Stretching zero-point energy of methanesulfonic acid

Consider the 8 bonds of methanesulfonic acid (SMILES CS(=O)(=O)O), with the dihedral C–S–O–H near 120°, leaving out all other motion: 1 is C–S (1.791 Å, a = 1.72 Å⁻¹); 2 is O–S (1.461 Å, a = 2.21 Å⁻¹); 3 is O–S (1.452 Å, a = 2.21 Å⁻¹); 4 is O–S (1.647 Å, a = 1.95 Å⁻¹); 5 is C–H (1.098 Å, a = 1.91 Å⁻¹); 6 is C–H (1.097 Å, a = 1.91 Å⁻¹); 7 is C–H (1.097 Å, a = 1.91 Å⁻¹); 8 is O–H (0.973 Å, a = 2.31 Å⁻¹). With Δrᵢ a bond's extension and aᵢ its Morse parameter, let xᵢ = aᵢΔrᵢ ∈ ℝ, pᵢ = −i∂/∂xᵢ and yᵢ = 1 − exp(−xᵢ). Wilson's kinetic matrix and B3LYP/def2-SVP force constants, rounded and without couplings under 0.4%, give symmetric matrices g and f. In cm⁻¹, H = p·gp + y·fy, with

p·gp = 5.72p₁² + 7.72(p₂² + p₃²) + 6.01p₄² + 66.1(p₅² + p₆² + p₇²) + 94.9p₈² − 1.4(p₁p₂ + p₃p₄) − 1.3(p₁p₃ + p₂p₄) − 0.59p₁p₄ − 2.6p₁p₅ − 2.9p₁p₆ − 3p₁p₇ − 2.7(p₂p₃ + p₄p₈) − 3.6p₅p₆ − 3.7p₅p₇ − 3.8p₆p₇,
y·fy = 26700y₁² + 50400y₂² + 53200y₃² + 27200y₄² + 37700y₅² + 37900(y₆² + y₇²) + 37500y₈² + 850y₁y₂ + 1100y₁y₃ + 1500y₁y₄ + 380y₁y₅ − 330y₁y₈ + 2300y₂y₄ − 790y₂y₈ + 1300y₃y₄ − 560y₃y₈ + 460y₄y₈.

Bound its lowest eigenvalue E. All claims are about this model, not about experiment.

Bounds, including any figure marked "at least", are rounded outwards (lower ones down, upper ones up); within lower bounds, ε and d·η/2 are rounded up, and the bonds' energies down. The percentages below come from the printed numbers.

Uncoupled, each bond would be a Morse oscillator with energy √(gᵢᵢfᵢᵢ) − gᵢᵢ/4, in all 389.369 + 621.839 + 638.932 + 402.814 + 1562.072 + 1566.254 + 1566.254 + 1862.740 = 8610.274. Since |2gᵢⱼpᵢpⱼ| ≤ ε(gᵢᵢpᵢ² + gⱼⱼpⱼ²) for ε = |gᵢⱼ|/√(gᵢᵢgⱼⱼ), and likewise for f, paying for the cross terms leaves the shares (0.525, 0.623, 0.624, 0.693, 0.877, 0.868, 0.865, 0.943) of the gᵢᵢ and (0.933, 0.946, 0.96, 0.914, 0.994, 1, 1, 0.969) of the fᵢᵢ. So E ≥ 272.75 + 477.66 + 494.8 + 320.74 + 1459.39 + 1460.27 + 1457.77 + 1780.92 = 7724.3, and with one quantum in bond 1 the next level is at least 8265.32.

Completing a square with any vector field F(x) gives p·gp ≥ div F − F·g⁻¹F. Take F = N(y − η) for a matrix N with diagonal d, so that div F = Σdᵢ(1 − yᵢ), and put η = f⁻¹d/2. What remains is a quadratic form, and

E ≥ tr N − d·η/2 whenever f − Nᵀg⁻¹N ⪰ 0.

For N = diag(249.8, 505.3, 520.7, 329.7, 1501.6, 1499.4, 1497.5, 1851.2) that matrix has the pivots 15200, 14800, 11600, 6850, 3140, 2660, 833, 2.69, and E ≥ 7955.2 − 71.47. The choice N = √(gf) makes the matrix vanish. Its trace is half the sum of the harmonic frequencies 746.0, 804.8, 1160.4, 1372.3, 3074.3, 3202.8, 3210.8, 3772.9, which before their rounding is at least 8672.178. It has d = (385.94, 619.55, 636.84, 400.87, 1578.11, 1582.28, 1582.26, 1886.34) and η = (0.00683, 0.00614, 0.00597, 0.00657, 0.0209, 0.0209, 0.0209, 0.0253), whose unrounded values give d·η/2 ≤ 79.767.

From above, take the product of exp(−bᵢ(1 − mᵢ)xᵢ + bᵢyᵢ), with b = (68.32, 80.8, 83.01, 67.27, 23.88, 23.95, 23.95, 19.88) and means ⟨y⟩ = m = (0.00692, 0.00618, 0.006, 0.00662, 0.0209, 0.0209, 0.0209, 0.0253). Its energy is 4265.50 (kinetic) + 4264.91 (variances) + 80.05 (m·fm). Ritz's method multiplies it by polynomials in y. Each distance below is to the best opposite bound, 8592.411 or 8592.462, relative to the anharmonic correction 79.767.

method | bound | distance | time
N diagonal | ≥ 7883.73 | 889% | 30 ms
N on bonds that meet (34 entries) | ≥ 8581.4 | 14% | 70 ms
N full (64 entries) | ≥ 8592.411 | 0.064% | 40 ms
degree 0 (1 function) | ≤ 8610.5 | 23% | 50 ms
degree 2 (45 functions) | ≤ 8592.88 | 0.59% | 50 ms
degree 4 (495 functions) | ≤ 8592.472 | 0.076% | 80 ms
degree 6 (3003 functions) | ≤ 8592.462 | 0.064% | 200 ms

Temple's inequality cannot start, since 8265.32 is 327 below the trial energy. So 8592.411 ≤ E ≤ 8592.462 for methanesulfonic acid, and the uncoupled value is too high by at least 17.

Forcing some entries of N to zero, and maximizing its trace again, shows what the 5 kinds of pair with the largest |NᵢⱼNⱼᵢ| are worth; the loss is the fall in the lower bound. Couplings are relative to the geometric mean of the diagonal, and the correlation of the y's is the Ritz state's.

pairs | bonds | in g | in f | correlation | loss
(2,3) | O–S, O–S | −0.175 | 0 | −0.089 | 110
(1,7) | C–S, C–H | −0.077 | 0 | −0.032 | 58
(1,2) | C–S, O–S | −0.105 | 0.012 | −0.060 | 49
(1,6) | C–S, C–H | −0.075 | 0 | −0.031 | 56
(3,4) | O–S, O–S | −0.103 | 0.017 | −0.061 | 46

For other masses, recalculate the full N, and the Ritz value at degree 6 with b and m adapted to the new g. A deuteron on bond 5 makes g₅₅ = 35.61 and 8179.108 ≤ E ≤ 8179.161. A deuteron on bond 6 makes g₆₆ = 35.61 and 8177.900 ≤ E ≤ 8177.954. A deuteron on bond 7 makes g₇₇ = 35.61 and 8177.843 ≤ E ≤ 8177.897. A deuteron on bond 8 makes g₈₈ = 50.31 and 8090.241 ≤ E ≤ 8090.292. In this model deuterium therefore prefers bond 8 (O–H), by at least 87 cm⁻¹.

Gaps and ratios use the printed bounds unless stated. Intermediate decimals and uncertified values are each rounded from full precision. The final lower bound is that of the full N, kept to eight decimals.